From DQG towards DQG+T1+T2, one inequality at a time: nitrosoethylene (H₂CCHNO) with N–O at 1.8 Å, (4e, 4o)

The model geometry is planar Cs, with these bond lengths in Å: C1–C2 1.33; C2–N 1.39; N–O 1.22; C1–H1 1.08; C1–H2 1.08; C2–H3 1.09. Angles: N–C2–C1 118°, O–N–C2 117°, H3–C2–C1 123°, H1–C1–C2 120°, H2–C1–C2 122°. Dihedrals: O–N–C2–C1 180°, N–C2–C1–H1 0°. From there N–O is set to 1.8 Å, the pieces moving rigidly. H is the Coulomb Hamiltonian of 4 electrons in the 4 natural orbitals of a ¹A′ CASSCF/def2-SVP solution, with 13 inner orbitals (11 a′, 2 a″) kept full. This finite model is defined by its integrals in double precision, and its lower bounds say nothing about the continuum.

Orbitals (Cs labels; main atomic weights):
1 (a′): on N; N 2s 59%, N 2p 38%
2 (a′): σ(N–O); N 2p 57%, O 2p 33%
3 (a′): σ*(N–O); O 2p 63%, N 2p 26%
4 (a″): π*(C2–N, N–O); N 2p 74%

The determinant Φ with occupations |2200⟩ lies at −206.3095 hartree. E is H's lowest singlet eigenvalue, in millihartree (mEh) from there, and −E will be called the correlation energy. Starting from the DQG lower bound, how much does each short violated inequality of type T1 or T2 buy?

Energy bounds are rounded outwards (lower ones down, upper ones up). The gaps and percentages that follow come from the printed numbers.

⟨H⟩ is linear in the one- and two-electron density matrices (the moments), so its minimum under conditions that every state obeys is a lower bound, here certified in interval arithmetic. The minimizing moments are called the optimum. With annihilators a, occupations n = a†a and their total N, ⟨B†B⟩ ≥ 0 for any linear combination B of monomials aa (D), a†a† (Q) or a†a (G). For aaa (T1) or a†aa (T2), the three-electron terms cancel in ⟨B†B + BB†⟩ ≥ 0. The moments are spin-invariant, and obey the sum rules ⟨X(N − 4)⟩ = ⟨XS_z⟩ = 0 for X = 1 or a†a.

Full CI (12 ¹A′ functions) gives a state Ψ with the leading weights |2200⟩ 0.931, |2020⟩ 0.052, |0202⟩ 0.015, |0022⟩ 0.00086, |1102⟩ 0.00024, |2002⟩ 0.00021 and occupations 1.968, 1.893, 0.106, 0.033. Ψ proves E ≤ −66.2874 and is numerically exact, so a lower bound's gap to that is its own slack. DQG gives E ≥ −67.034, a gap of 1.1% of the correlation energy, and DQG+T1+T2 gives E ≥ −66.2889 (0.0023%, in 0.05 s). Each step below finds a few monomials that expose a violation in the last optimum, imposes the condition on all their combinations (a small block of its matrix), and minimizes again. Progress is given as a share of the way from DQG to DQG+T1+T2. Moments are uncertified, and those of the DQG optimum include the occupations 1.966, 1.892, 0.107, 0.035.

Step 1. The optimum violates T2 on orbitals 1 [on N], 2 [σ(N–O)] and 3 [σ*(N–O)]. Take B₁ = a†₁↓a₃↓a₂↑ and B₂ = a†₁↓a₃↓a₁↑ (braces are anticommutators).
rounded mean of | Ψ | DQG
{B₁†, B₁} = (1−n₁↓)n₂↑n₃↓ + n₁↓(1−n₂↑)(1−n₃↓) = n₁↓ − n₁↓n₂↑ − n₁↓n₃↓ + n₂↑n₃↓ | 0.0003 | 0.0008
{B₂†, B₂} = n₁↑(1−n₁↓)n₃↓ + (1−n₁↑)n₁↓(1−n₃↓) | 0.0002 | 0.0001
{B₁†, B₂} = [(1−n₁↓)n₃↓ − n₁↓(1−n₃↓)]a†₂↑a₁↑ = −(n₁↓ − n₃↓)a†₂↑a₁↑ | −0.0002 | −0.0021
In the last column the cross term's size exceeds the Cauchy–Schwarz limit √(0.0008×0.0001) = 0.0003. For B = B₁ + B₂, ⟨B†B + BB†⟩ = 0.0008 + 0.0001 − 2×0.0021 = −0.0033, against 0.0001 in Ψ. Then E ≥ −66.707, up by 0.327, and 44% of the way.

Step 2. The optimum violates T1 on orbitals 1 [on N], 2 [σ(N–O)], 3 [σ*(N–O)] and 4 [π*(C2–N, N–O)]. Take B₁ = a₄↑a₃↓a₃↑, B₂ = a₄↑a₂↓a₂↑ and B₃ = a₄↑a₁↓a₁↑.
rounded mean of | Ψ | after step 1
{B₁†, B₁} = n₃↑n₃↓n₄↑ + (1−n₃↑)(1−n₃↓)(1−n₄↑) = 1 − n₃↑ − n₃↓ − n₄↑ + n₃↑n₃↓ + n₃↑n₄↑ + n₃↓n₄↑ | 0.9321 | 0.9465
{B₂†, B₂} = n₂↑n₂↓n₄↑ + (1−n₂↑)(1−n₂↓)(1−n₄↑) | 0.0673 | 0.0529
{B₃†, B₃} = n₁↑n₁↓n₄↑ + (1−n₁↑)(1−n₁↓)(1−n₄↑) | 0.0003 | 0.0003
{B₁†, B₂} = [n₄↑ + (1−n₄↑)]a†₃↑a†₃↓a₂↓a₂↑ = a†₃↑a†₃↓a₂↓a₂↑ | −0.2241 | −0.2235
{B₁†, B₃} = [n₄↑ + (1−n₄↑)]a†₃↑a†₃↓a₁↓a₁↑ = a†₃↑a†₃↓a₁↓a₁↑ | −0.0092 | −0.0172
{B₂†, B₃} = [n₄↑ + (1−n₄↑)]a†₂↑a†₂↓a₁↓a₁↑ = a†₂↑a†₂↓a₁↓a₁↑ | 0.0039 | 0.0065
For B = B₁ + 4B₂ − 4B₃, the last column gives ⟨B†B + BB†⟩ = 0.9465 + 16×0.0529 + 16×0.0003 − 8×0.2235 + 8×0.0172 − 32×0.0065 = −0.0607, against 0.1697 in Ψ. Then E ≥ −66.563, up by 0.144, and 63% of the way.

Step 3. The optimum violates T1 on orbitals 1 [on N], 3 [σ*(N–O)] and 4 [π*(C2–N, N–O)]. Take B₁ = a₄↑a₁↓a₁↑ and B₂ = a₄↑a₃↑a₁↓.
rounded mean of | Ψ | after step 2
{B₁†, B₁} = n₁↑n₁↓n₄↑ + (1−n₁↑)(1−n₁↓)(1−n₄↑) = 1 − n₁↑ − n₁↓ − n₄↑ + n₁↑n₁↓ + n₁↑n₄↑ + n₁↓n₄↑ | 0.0003 | 0.0005
{B₂†, B₂} = n₁↓n₃↑n₄↑ + (1−n₁↓)(1−n₃↑)(1−n₄↑) | 0.0000 | 0.0001
{B₁†, B₂} = −[n₁↓n₄↑ − (1−n₁↓)(1−n₄↑)]a†₁↑a₃↑ = (1 − n₁↓ − n₄↑)a†₁↑a₃↑ | 0.0000 | 0.0012
In the last column the cross term's size exceeds the Cauchy–Schwarz limit √(0.0005×0.0001) = 0.0002. For B = B₁ − B₂, ⟨B†B + BB†⟩ = 0.0005 + 0.0001 − 2×0.0012 = −0.0018, against 0.0003 in Ψ. Then E ≥ −66.484, up by 0.079, and 74% of the way.

Step 4. The optimum violates T1 on orbitals 1 [on N], 2 [σ(N–O)] and 3 [σ*(N–O)]. Take B₁ = a₃↑a₂↓a₂↑ and B₂ = a₃↑a₂↓a₁↑.
rounded mean of | Ψ | after step 3
{B₁†, B₁} = n₂↑n₂↓n₃↑ + (1−n₂↑)(1−n₂↓)(1−n₃↑) = 1 − n₂↑ − n₂↓ − n₃↑ + n₂↑n₂↓ + n₂↑n₃↑ + n₂↓n₃↑ | 0.0003 | 0.0004
{B₂†, B₂} = n₁↑n₂↓n₃↑ + (1−n₁↑)(1−n₂↓)(1−n₃↑) | 0.0002 | 0.0001
{B₁†, B₂} = [n₂↓n₃↑ − (1−n₂↓)(1−n₃↑)]a†₂↑a₁↑ = −(1 − n₂↓ − n₃↑)a†₂↑a₁↑ | −0.0002 | −0.0008
In the last column the cross term's size exceeds the Cauchy–Schwarz limit √(0.0004×0.0001) = 0.0002. For B = B₁ + B₂, ⟨B†B + BB†⟩ = 0.0004 + 0.0001 − 2×0.0008 = −0.0011, against 0.0001 in Ψ. Then E ≥ −66.426, up by 0.058, and 82% of the way.

Step 5. The optimum violates T1 on orbitals 1 [on N], 2 [σ(N–O)], 3 [σ*(N–O)] and 4 [π*(C2–N, N–O)]. Take B₁ = a₄↑a₂↓a₂↑, B₂ = a₄↑a₁↓a₁↑ and B₃ = a₄↑a₃↓a₁↑.
rounded mean of | Ψ | after step 4
{B₁†, B₁} = n₂↑n₂↓n₄↑ + (1−n₂↑)(1−n₂↓)(1−n₄↑) = 1 − n₂↑ − n₂↓ − n₄↑ + n₂↑n₂↓ + n₂↑n₄↑ + n₂↓n₄↑ | 0.06731 | 0.06268
{B₂†, B₂} = n₁↑n₁↓n₄↑ + (1−n₁↑)(1−n₁↓)(1−n₄↑) | 0.00029 | 0.00036
{B₃†, B₃} = n₁↑n₃↓n₄↑ + (1−n₁↑)(1−n₃↓)(1−n₄↑) | 0.00001 | 0.00003
{B₁†, B₂} = [n₄↑ + (1−n₄↑)]a†₂↑a†₂↓a₁↓a₁↑ = a†₂↑a†₂↓a₁↓a₁↑ | 0.00385 | 0.00419
{B₁†, B₃} = [n₄↑ + (1−n₄↑)]a†₂↑a†₂↓a₃↓a₁↑ = a†₂↑a†₂↓a₃↓a₁↑ | −0.00037 | 0.00133
{B₂†, B₃} = [n₁↑n₄↑ − (1−n₁↑)(1−n₄↑)]a†₁↓a₃↓ = −(1 − n₁↑ − n₄↑)a†₁↓a₃↓ | −0.00004 | −0.00014
For B = B₁ − 7B₂ − 8B₃, the last column gives ⟨B†B + BB†⟩ = 0.06268 + 49×0.00036 + 64×0.00003 − 14×0.00419 − 16×0.00133 − 112×0.00014 = −0.01338, against 0.02970 in Ψ. Then E ≥ −66.425, up by 0.001, and 82% of the way.

Step 6. The optimum violates T1 on orbitals 1 [on N], 2 [σ(N–O)], 3 [σ*(N–O)] and 4 [π*(C2–N, N–O)]. Take B₁ = a₄↓a₂↑a₁↑ and B₂ = a₄↑a₃↓a₂↑.
rounded mean of | Ψ | after step 5
{B₁†, B₁} = n₁↑n₂↑n₄↓ + (1−n₁↑)(1−n₂↑)(1−n₄↓) = 1 − n₁↑ − n₂↑ − n₄↓ + n₁↑n₂↑ + n₁↑n₄↓ + n₂↑n₄↓ | 0.00000 | 0.00010
{B₂†, B₂} = n₂↑n₃↓n₄↑ + (1−n₂↑)(1−n₃↓)(1−n₄↑) | 0.00000 | 0.00000
{B₁†, B₂} = −[n₂↑ + (1−n₂↑)]a†₁↑a†₄↓a₄↑a₃↓ = −a†₁↑a†₄↓a₄↑a₃↓ | 0.00000 | 0.00017
In the last column B₂ has a mean square of about zero, which by Cauchy–Schwarz leaves no room for such a cross term. For B = B₁ − B₂, ⟨B†B + BB†⟩ = 0.00010 + 0.00000 − 2×0.00017 = −0.00024, against 0.00000 in Ψ. Then E ≥ −66.419, up by 0.006, and 83% of the way.

Step 7. The optimum violates T2 on orbitals 1 [on N], 2 [σ(N–O)] and 3 [σ*(N–O)]. Take B₁ = a†₃↓a₂↓a₂↑, B₂ = n₁↓a₃↑, B₃ = n₂↑a₃↑ and B₄ = n₃↓a₃↑, with {B₁†, B₂} = 0.
rounded mean of | Ψ | after step 6
{B₁†, B₁} = n₂↑n₂↓(1−n₃↓) + (1−n₂↑)(1−n₂↓)n₃↓ = n₃↓ + n₂↑n₂↓ − n₂↑n₃↓ − n₂↓n₃↓ | 0.99938 | 0.99925
{B₂†, B₂} = n₁↓n₃↑ + n₁↓(1−n₃↑) | 0.98378 | 0.98359
{B₃†, B₃} = n₂↑n₃↑ + n₂↑(1−n₃↑) | 0.94656 | 0.94638
{B₄†, B₄} = n₃↑n₃↓ + (1−n₃↑)n₃↓ | 0.05323 | 0.05331
{B₁†, B₃} = −a†₂↑a₃↑a₂↑a†₂↑a†₂↓a₃↓ = −a†₂↑a†₂↓a₃↓a₃↑ | 0.22407 | 0.22389
{B₁†, B₄} = a†₂↑a†₂↓a₃↓a†₃↓a₃↓a₃↑ = a†₂↑a†₂↓a₃↓a₃↑ | −0.22407 | −0.22389
{B₂†, B₃} = n₁↓n₂↑n₃↑ + n₁↓n₂↑(1−n₃↑) = n₁↓n₂↑ | 0.93137 | 0.93371
{B₂†, B₄} = n₁↓n₃↑n₃↓ + n₁↓(1−n₃↑)n₃↓ = n₁↓n₃↓ | 0.05224 | 0.04961
{B₃†, B₄} = n₂↑n₃↑n₃↓ + n₂↑(1−n₃↑)n₃↓ = n₂↑n₃↓ | 0.00012 | 0.00009
For B = 4B₁ + 3B₂ − 4B₃ + 14B₄, the last column gives ⟨B†B + BB†⟩ = 16×0.99925 + 9×0.98359 + 16×0.94638 + 196×0.05331 − 32×0.22389 − 112×0.22389 − 24×0.93371 + 84×0.04961 − 112×0.00009 = −0.06089, against 0.17790 in Ψ. Then E ≥ −66.417, up by 0.002, and 83% of the way.

Step 8. The optimum violates T1 on orbitals 1 [on N], 2 [σ(N–O)] and 4 [π*(C2–N, N–O)]. Take B₁ = a₄↑a₁↓a₁↑ and B₂ = a₄↑a₂↑a₁↓.
rounded mean of | Ψ | after step 7
{B₁†, B₁} = n₁↑n₁↓n₄↑ + (1−n₁↑)(1−n₁↓)(1−n₄↑) = 1 − n₁↑ − n₁↓ − n₄↑ + n₁↑n₁↓ + n₁↑n₄↑ + n₁↓n₄↑ | 0.000293 | 0.000351
{B₂†, B₂} = n₁↓n₂↑n₄↑ + (1−n₁↓)(1−n₂↑)(1−n₄↑) | 0.000158 | 0.000150
{B₁†, B₂} = −[n₁↓n₄↑ − (1−n₁↓)(1−n₄↑)]a†₁↑a₂↑ = (1 − n₁↓ − n₄↑)a†₁↑a₂↑ | −0.000215 | −0.000278
In the last column the cross term's size exceeds the Cauchy–Schwarz limit √(0.000351×0.000150) = 0.000229. For B = B₁ + B₂, ⟨B†B + BB†⟩ = 0.000351 + 0.000150 − 2×0.000278 = −0.000055, against 0.000021 in Ψ. Then E ≥ −66.414, up by 0.003, and 83% of the way.

Some later steps, taken in the same way:
step | type | the block's lowest eigenvalue | E ≥ | of the way | gap over −E
10 | T1 | −0.000090 | −66.398 | 85% | 0.17%
15 | T1 | −0.000029 | −66.367 | 90% | 0.12%
20 | T1 | −0.000039 | −66.362 | 90% | 0.11%
30 | T1 | −0.000002 | −66.356 | 91% | 0.10%

At step 10, withdrawing the block of step 1, 2, 3, 4, 5, 6, 7 or 8 would cost 0.010, 0.030, 0.001, under 0.001, under 0.001, 0.016, 0.001 or 0.017 mEh. After step 30 the search finds nothing more to add. After step 30, the whole matrices still have an eigenvalue of −0.00006 in T1 and −0.00065 in T2.